Bounds on the magnetization curve of the spin-1/2 Heisenberg antiferromagnet on the square-octagon lattice with the diameters of its octagons, J = (1, 1/3, 1/2)

Spins 1/2 sit on the infinite square-octagon lattice with the diameters of its octagons. Its 2D cell has four sites (A1 to A4), and A4(0,−1) is A4 shifted by (0,−1) cells. Each cell's ten bonds form three symmetry classes:
class 1, J₁ = 1: A1–A2, A1–A3, A2–A4, A3–A4 (making squares)
class 2, J₂ = 1/3: A1–A4(0,−1), A2–A3(1,0) (making dimers)
class 3, J₃ = 1/2: A1–A4(1,−1), A1–A4(−1,−1), A2–A3(1,1), A2–A3(1,−1) (diameters, making chains)
H = Σ J Sᵢ·Sⱼ − h Σ Sᶻᵢ counts each bond once, with ħ = 1. Bound the ground-state energy per site e at every h ≥ 0, and the field h* at which all spins become polarized.

Decimal bounds and ranges are rounded outwards (lower ends down, upper ends up). Gaps come from the rounded bounds.

Let c₁, c₂, c₃ be the mean of ⟨S·S⟩ over each class, and m that of ⟨Sᶻ⟩. Then e = c₁ + (1/6)c₂ + (1/2)c₃ − hm. A piece with total spin T has Tᶻ ≤ T, so any rising line under its levels, plotted against T, is an operator inequality in Tᶻ. Averaged over the piece's symmetry copies, it holds for these means in any state. S₁, S₂, … are a piece's spins as listed, and a sum of spins shares its letter with its quantum number.

The bond A1–A2 has levels −3/4, 1/4 at T = 0, 1, so c₁ ≥ max[−3/4, 2m − 3/4].
The bond A1–A4(0,−1) likewise gives c₂ ≥ max[−3/4, 2m − 3/4].
The bond A1–A4(1,−1) likewise gives c₃ ≥ max[−3/4, 2m − 3/4].
(a) On the five-arm star {A1, A2, A3, A4(0,−1), A4(1,−1), A4(−1,−1)}, K = S₂+…+S₆ and T = S₁+K give S₁·K = (1/2)T(T+1) − (1/2)K(K+1) − 3/8. Its lowest level for each T is −3/4, −5/4, −7/4, 5/4 at T = 0, 1, 2, 3, and Tᶻ averages to 6m. So
  2c₁ + c₂ + 2c₃ ≥ max[−7/4, 18m − 31/4].
(b) On the square {A1, A4, A2, A3} (opposite corners first), K = S₁+S₂, L = S₃+S₄ and T = K+L give K·L = (1/2)T(T+1) − (1/2)L(L+1) − (1/2)K(K+1). Its lowest level for each T is −2, −1, 1 at T = 0, 1, 2, and Tᶻ averages to 4m. So
  4c₁ ≥ max[−2, 4m − 2, 8m − 3].

Minimizing e under these, with c₁ ≤ 1/4, c₂ ≤ 1/4, c₃ ≤ 1/4 and |m| ≤ 1/2, gives a broken line:
h | optimal c₁, c₂, c₃ | optimal m | e ≥
0 to 1/2 | −1/2, 1/4, −1/2 | 0 | −17/24
1/2 to 1 | −5/12, 1/4, −7/12 | 1/12 | −2/3 − (1/12)h
1 to 7/3 | −5/16, −3/8, −3/8 | 3/16 | −9/16 − (3/16)h
7/3 to 10/3 | −1/4, −1/4, −1/4 | 1/4 | −5/12 − (1/4)h
above 10/3 | 1/4, 1/4, 1/4 | 1/2 | 5/12 − (1/2)h
As e is concave in h, and its slope is at least −1/2, only the corners need proof, each by a positive combination of the inequalities:
  h = 0: e = (1/12)(−c₂) + (1/4)(2c₁ + c₂ + 2c₃) + (1/2)c₁ ≥ −1/48 − 7/16 − 1/4 = −17/24
  h = 1/2: e = (1/12)(−c₂) + (1/4)(2c₁ + c₂ + 2c₃) + (1/2)(c₁ − m) ≥ −1/48 − 7/16 − 1/4 = −17/24
  h = 1: e = (1/6)(c₃ − 2m) + (1/6)(2c₁ + c₂ + 2c₃) + (2/3)(c₁ − m) ≥ −1/8 − 7/24 − 1/3 = −3/4
  h = 7/3: e = (1/6)(c₂ − 2m) + (1/2)(c₃ − 2m) + (c₁ − m) ≥ −1/8 − 3/8 − 1/2 = −1
  h = 10/3: e = (c₁ − 2m) + (1/6)(c₂ − 2m) + (1/2)(c₃ − 2m) ≥ −3/4 − 1/8 − 3/8 = −5/4

Trial states give upper bounds. In the cone state the spins have azimuth 0° at A1, 180° at A2, 180° at A3, 0° at A4, advancing by 0° and 180° per cell along the axes, and one polar angle θ. So e ≤ −(3/8) sin²θ + (5/12) cos²θ − (1/2)h cos θ, which is least at cos θ = (6/19)h, up to 1.
State 1 has each class-1 square at its lowest level with T = Tᶻ = 0: c₁ = −1/2, c₂ = 0, c₃ = 0 and m = 0, so e ≤ −1/2.
State 2 has each class-1 square at its lowest level with T = Tᶻ = 1, shared equally by its sites: c₁ = −1/4, c₂ = 1/16, c₃ = 1/16 and m = 1/4, so e ≤ −5/24 − (1/4)h.
State 3 has all spins up: c₁ = 1/4, c₂ = 1/4, c₃ = 1/4 and m = 1/2, so e ≤ 5/12 − (1/2)h.

The pieces are added one at a time below. Gaps are relative to 0.500, the size of the trial energy at h = 0. The last column is what the inequalities allow once e is at most the trial energy, before that is rounded.
h | e ≥ from bonds | with (a) | with (b) | e ≤ | gap | m over its saturated value
0 | −1.250 | −0.834 | −0.709 | −0.500 (state 1) | 42% | ≤ 0.43
0.5 | −1.250 | −0.834 | −0.709 | −0.500 (state 1) | 42% | ≤ 0.53
1 | −1.250 | −0.834 | −0.750 | −0.500 (state 1) | 50% | ≤ 0.65
1.5 | −1.250 | −0.896 | −0.844 | −0.583 (state 2) | 52% | ≤ 0.73
2 | −1.250 | −0.984 | −0.938 | −0.708 (state 2) | 46% | ≤ 0.82
2.5 | −1.250 | −1.084 | −1.042 | −0.868 (cone) | 35% | 0.16 to 0.92
3 | −1.250 | −1.184 | −1.167 | −1.085 (cone) | 16% | 0.33 to 0.99

Above h = 10/3 the lower bound equals the polarized state's energy, so h* ≤ 10/3. The cone is lower than that state up to h = 19/6. Small tilts εu, with u = −5, 6, 6, −5 on A1, A2, A3, A4 and reversed with each step along the first axis, do better. As Σ(uᵢ − uⱼ)² is 484, 144 and 488 by class, they change a cell's energy by ε²/2 times hΣSᵢuᵢ² − ΣJSᵢSⱼ(uᵢ − uⱼ)² = 61h − 194, which is negative for h < 194/61. So 3.180 ≤ h* ≤ 3.334.